Three lower bounds compared for a linear rotor in an axial field

(a) A linear rotor has H = L² + V with V = −(1/4) cos θ + (1/4) cos²θ, in units of its rotational constant. E₀ is its lowest energy. Bound E₀ by a solvable potential, by a factorization and by Temple's inequality.
(b) As in (a), with V = −(1/2) cos θ + (1/4) cos²θ.

Bounds are rounded outwards (lower ones down, upper ones up), and energy variances are rounded up. Gaps, percentages and ratios of misses come from the rounded numbers as printed.

(a) The ground state has no node, so work among functions of θ alone. Here ∇²ψ = ψ″ + ψ′ cot θ, with weight sin θ. With c = cos θ ∈ [−1, 1], V = c²/4 − c/4.

Without V, level n is n(n + 1). Since
  V + 1/16 = c²/4 − c/4 + 1/16 = (1/4)(c − 1/2)² ≥ 0
min–max gives E₀ ≥ −1/16.

For real W(θ), integrating ‖ψ′ + Wψ‖² by parts gives H = A†A + U, with A = d/dθ + W and U = V + div W − W², where div W = W′ + W cot θ. As A†A ≥ 0, E₀ ≥ inf U, and a number lies under U if the difference can be written with no negative term. With W = (bc + a) sin θ, U = b²c⁴ + 2abc³ + (a² − b² + 3b + 1/4)c² + (−2ab + 2a − 1/4)c − a² − b, and inf U is largest near a = 0.118 and b = −0.0839. For W = (3/25 − 17c/200) sin θ,
  div W = −51c²/200 + 6c/25 + 17/200 and W² = −289c⁴/40000 + 51c³/2500 − 287c²/40000 − 51c/2500 + 9/625
  U = 289c⁴/40000 − 51c³/2500 + 87c²/40000 + 13c/1250 + 353/5000
  U − 27/400 = (c + 1/3)²[(1 − c)(2159/120000 − 289c/40000) + 23/120000] + (583/540000)(c + 1) ≥ 0
so E₀ ≥ 27/400 = 0.0675.

Let E₁ be the next level in this sector. Without V, level n is n(n + 1). Since
  V + 1/16 = c²/4 − c/4 + 1/16 = (1/4)(c − 1/2)² ≥ 0
min–max gives E₁ ≥ 2 − 1/16 = 31/16 > 11/6. If E₁ ≥ ρ, then (H − E₀)(H − ρ) ≥ 0, so a state of mean energy η < ρ and variance σ² gives Temple's bounds η − σ²/(ρ − η) ≤ E₀ ≤ η.

For ψ = 1 + c/8, Hψ = c³/32 + 7c²/32. Averaging over the normalized measure, ⟨cⁿ⁺²⟩/⟨cⁿ⟩ = (n + 1)/(n + 3) and odd moments vanish, so ⟨c²⟩ = 1/3, ⟨c⁴⟩ = 1/5 and ⟨c⁶⟩ = 1/7. Then
  ‖ψ‖² = ⟨c²/64 + c/4 + 1⟩ = 1/192 + 1 = 193/192
  (ψ, Hψ) = ⟨c⁴/256 + 15c³/256 + 7c²/32⟩ = 1/1280 + 7/96 = 283/3840
  ‖Hψ‖² = ⟨c⁶/1024 + 7c⁵/512 + 49c⁴/1024⟩ = 1/7168 + 49/5120 = 87/8960
so η = (283/3840)/(193/192) = 283/3860 and σ² = (87/8960)/(193/192) − (283/3860)² < 0.00429. Thus E₀ ≥ 283/3860 − 0.00429/(11/6 − 283/3860) > 0.07087.

So 0.07087 ≤ E₀ ≤ 0.07332, a gap of 1.8% of the zero-point energy (0.135). Numerically (uncertified) E₀ ≈ 0.072591. On the same scale the lower bounds −0.06250, 0.06750 and 0.07087 miss it by 100%, 3.8% and 1.3%, and the upper by 0.54%. Here Temple's inequality comes 0.005091/0.001721 ≈ 3.0 times closer than the factorization.

(b) With c = cos θ ∈ [−1, 1], V = c²/4 − c/2.

Without V, level n is n(n + 1). Since
  V + 1/4 = c²/4 − c/2 + 1/4 = (1/4)(1 − c)² ≥ 0
min–max gives E₀ ≥ −1/4.

With W = (bc + a) sin θ, U = b²c⁴ + 2abc³ + (a² − b² + 3b + 1/4)c² + (−2ab + 2a − 1/2)c − a² − b, and inf U is largest near a = 0.234 and b = −0.0915. For W = (23/100 − 7c/80) sin θ,
  div W = −21c²/80 + 23c/50 + 7/80 and W² = −49c⁴/6400 + 161c³/4000 − 7239c²/160000 − 161c/4000 + 529/10000
  U = 49c⁴/6400 − 161c³/4000 + 5239c²/160000 + c/4000 + 173/5000
  U − 17/500 = c²(1 − c)(1043/32000 − 49c/6400) + 3c²/20000 + (c/4000 + 3/5000) ≥ 0
so E₀ ≥ 17/500 = 0.034.

Without V, level n is n(n + 1). Since
  V + 1/4 = c²/4 − c/2 + 1/4 = (1/4)(1 − c)² ≥ 0
min–max gives E₁ ≥ 2 − 1/4 = 7/4.

For ψ = 1 + c/4, Hψ = c³/16 + c²/8. Averaging over the normalized measure, ⟨cⁿ⁺²⟩/⟨cⁿ⟩ = (n + 1)/(n + 3) and odd moments vanish, so ⟨c²⟩ = 1/3, ⟨c⁴⟩ = 1/5 and ⟨c⁶⟩ = 1/7. Then
  ‖ψ‖² = ⟨c²/16 + c/2 + 1⟩ = 1/48 + 1 = 49/48
  (ψ, Hψ) = ⟨c⁴/64 + 3c³/32 + c²/8⟩ = 1/320 + 1/24 = 43/960
  ‖Hψ‖² = ⟨c⁶/256 + c⁵/64 + c⁴/64⟩ = 1/1792 + 1/320 = 33/8960
so η = (43/960)/(49/48) = 43/980 and σ² = (33/8960)/(49/48) − (43/980)² = 101/60025. Thus E₀ ≥ 43/980 − (101/60025)/(7/4 − 43/980) = 251/5852 > 0.04289.

So 0.04289 ≤ E₀ ≤ 0.04388, a gap of 0.34% of the zero-point energy (0.294). Numerically (uncertified) E₀ ≈ 0.043511. On the same scale the lower bounds −0.25000, 0.03400 and 0.04289 miss it by 100%, 3.2% and 0.21%, and the upper by 0.13%. Here Temple's inequality comes 0.009511/0.000621 ≈ 15 times closer than the factorization.